A donor in a prolate valley and a magnetic field

The masses along x, y and z are 1, 1 and 2. In effective atomic units H = ½(p_x + A_x)² + ½(p_y + A_y)² + 0.25p_z² − 1/r, with A = ½(−y, x, 0) for a field B = 1. Enclose E, the lowest level with L_z = m = 0 and even parity under z → −z, in the 3D continuum.

Bounds are rounded outwards (lower ones down, upper ones up). Gaps and percentages come from the printed numbers.

Without the attraction the spectrum starts at E₀ = 0.5, the lowest Landau level.

Lowering every inverse mass to 0.5 and dropping the harmonic term leaves a Coulomb level with n = 1, so E ≥ −1/(2·0.5·1²) ≥ −1.0000. The kinetic energy contains 0.25(p_x² + p_y² + p_z²) and 0.25(p_x² + p_y²). Each can take part of the charge, as a Coulomb problem in 3 and 2 dimensions with n ≥ 1 and 1/2. Shares in the ratio 0.5 : 0.125 give E ≥ −1/1.25 ≥ −0.8000. From above, the trial function e^(−λr) with nℓ = 1s has ⟨H⟩ = (5/12)λ² − λ + 0.25/λ², and λ = 1.4 gives E ≤ −0.4557.

To prove E ≥ ε, show that H − ε has no negative eigenvalue. For a share t of the kinetic energy, write H − ε = [t(p² + λ²)/2 − 1/r] + W. The bracket is diagonal in the Sturmians, which are Coulomb functions with the common exponent λ and ⟨1/r⟩ = 1. Its entries are tλn − 1, with n = radial nodes + ℓ + 1, so only the first few are negative. W is a sum of squares ‖Xψ‖². Projecting each Xψ on a few Sturmians can only lower it, and leaves a finite matrix (Bazley–Fox).

Take t = 0.5, λ = 1.75 and ε = −0.5157, so that W = 0.25|p_x − ip_y − ½i(x − iy)|² + 0.0625(x² + y²) + 0.000075 in this sector, where |X|² means X†X. Drop the last term, which is positive. Let c₁ to c₈ be ψ's coefficients on (nℓ) = 1s, 2s, 3s, 3d, 4s, 4d, 5s, 5d. The bracket is nonnegative on all others, and on these it gives
  −0.125c₁² + 0.75c₂² + 1.625c₃² + 1.625c₄² + 2.5c₅² + 2.5c₆² + 3.375c₇² + 3.375c₈².
Projected on n ≤ 3, the term in |p_x − ip_y − ½i(x − iy)|² adds
  0.1430(c₁ + 1.226c₂ − 0.4890c₃ + 1.259c₄ − 1.193c₅ + 0.8934c₆ + 0.2234c₇ − 0.1869c₈)²
  + 0.01265(c₂ + 6.116c₃ − 2.773c₄ − 7.268c₅ + 5.751c₆ + 1.131c₇ − (44√7/123)c₈)².
The term in x² + y² adds
  0.02332(c₁ − (3√2/2)c₂ + √3 c₃ − (√6/2)c₄ − (1/2)c₅ + (1/2)c₆)²
  + 0.05831(c₂ − √6 c₃ + (2√3/5)c₄ + (3√2/2)c₅ − (9√2/10)c₆ − (√10/5)c₇ + (√7/5)c₈)².
The sum has the diagonal 0.0413, 1.14, 2.55, 2.01, 3.64, 3.13, 3.42, 3.41. Eliminating c₈ down to c₁ gives the pivots 3.41, 3.42, 3.12, 3.40, 2.00, 2.23, 1.07, 0.0078. With no negative pivots, E ≥ −0.5157.

Now every square is projected on n ≤ N + 1 and ℓ ≤ max ℓ + 1. The upper bound is Rayleigh–Ritz's on n ≤ N, with its own λ, and both are checked in interval arithmetic.
N | max ℓ | functions | λ | t | lower | upper | gap/binding | seconds, given λ
1 | 0 | 1 | 1.8 | 0.49 | −0.549 | −0.455 | 0.096 | 0.03
2 | 1 | 2 | 1.8 | 0.47 | −0.507 | −0.464 | 0.044 | 0.03
3 | 2 | 4 | 1.7 | 0.49 | −0.493 | −0.4775 | 0.016 | 0.04
5 | 4 | 9 | 4 | 0.11 | −0.4828 | −0.47841 | 0.0045 | 0.03
7 | 6 | 16 | 5 | 0.075 | −0.4801 | −0.47853 | 0.0016 | 0.03
10 | 9 | 30 | 5 | 0.075 | −0.47919 | −0.478575 | 6.3e-4 | 0.03
14 | 13 | 56 | 6 | 0.052 | −0.47880 | −0.478579 | 2.3e-4 | 0.05
20 | 17 | 108 | 8 | 0.03 | −0.478642 | −0.4785806 | 6.3e-5 | 0.05
28 | 21 | 198 | 12 | 0.013 | −0.478601 | −0.4785808 | 2.1e-5 | 0.09
40 | 27 | 378 | 15 | 0.0086 | −0.4785858 | −0.4785808 | 5.1e-6 | 0.3
55 | 35 | 684 | 20 | 0.0048 | −0.4785824 | −0.4785808 | 1.6e-6 | 0.7
The binding energy obeys 0.9785808 ≤ E₀ − E ≤ 0.9785824, and relative gaps use its lower end. The earlier lower bounds fall short of the best upper one by 53% (heaviest mass), 33% (split charge) and 3.8% (the worked projection).

At N = 28 and ε = −0.478601, W = 0.4935|p_x − ip_y − ½i(x − iy)|² + 0.001625(x² + y²) + 0.2435p_z² + 0.036101. Without the term in |p_x − ip_y − ½i(x − iy)|², the bound is −7.4; without x² + y², the bound is −0.4802; without p_z², the bound is −1.22.

Keeping only the lowest angular momenta, at N = 28 and the same λ, with t searched afresh:
max ℓ | its weight in ψ at N = 55 (uncertified) | lower | upper
0 | 0.9934 | −0.74 | −0.465
2 | 0.0065 | −0.47883 | −0.47827
4 | 8.2e-5 | −0.478605 | −0.4785749
6 | 9.6e-7 | −0.478601 | −0.4785807
8 | 1.5e-8 | −0.478601 | −0.4785808

The best Ritz function's moments (uncertified), with the first trial's in brackets, are ⟨1/r⟩ ≈ 1.43 (1.40), ⟨x² + y²⟩ ≈ 0.940 (1.02), ⟨z²⟩ ≈ 0.357 (0.510), ⟨p_x² + p_y²⟩ ≈ 1.23 (1.31) and ⟨p_z²⟩ ≈ 0.861 (0.653).

Varying B:
B | E₀ | binding at least | at most
0.3 | 0.15 | 0.75435 | 0.75437
0.7 | 0.35 | 0.89319 | 0.89326
1 | 0.5 | 0.97858 | 0.97859
1.4 | 0.7 | 1.07642 | 1.07648

The sector's lowest level of H + gp_z² is concave in g, and its slope is the mean ⟨p_z²⟩. So the chords between lower bounds at ±g and E ≤ −0.4785808 enclose that mean.
g | lower at g | lower at −g | mean ≥ | ≤
0.07 | −0.4256048 | −0.5495162 | 0.75 | 1.02
0.007 | −0.4726377 | −0.4846998 | 0.849 | 0.875
0.0008 | −0.4778945 | −0.4792726 | 0.8578 | 0.8648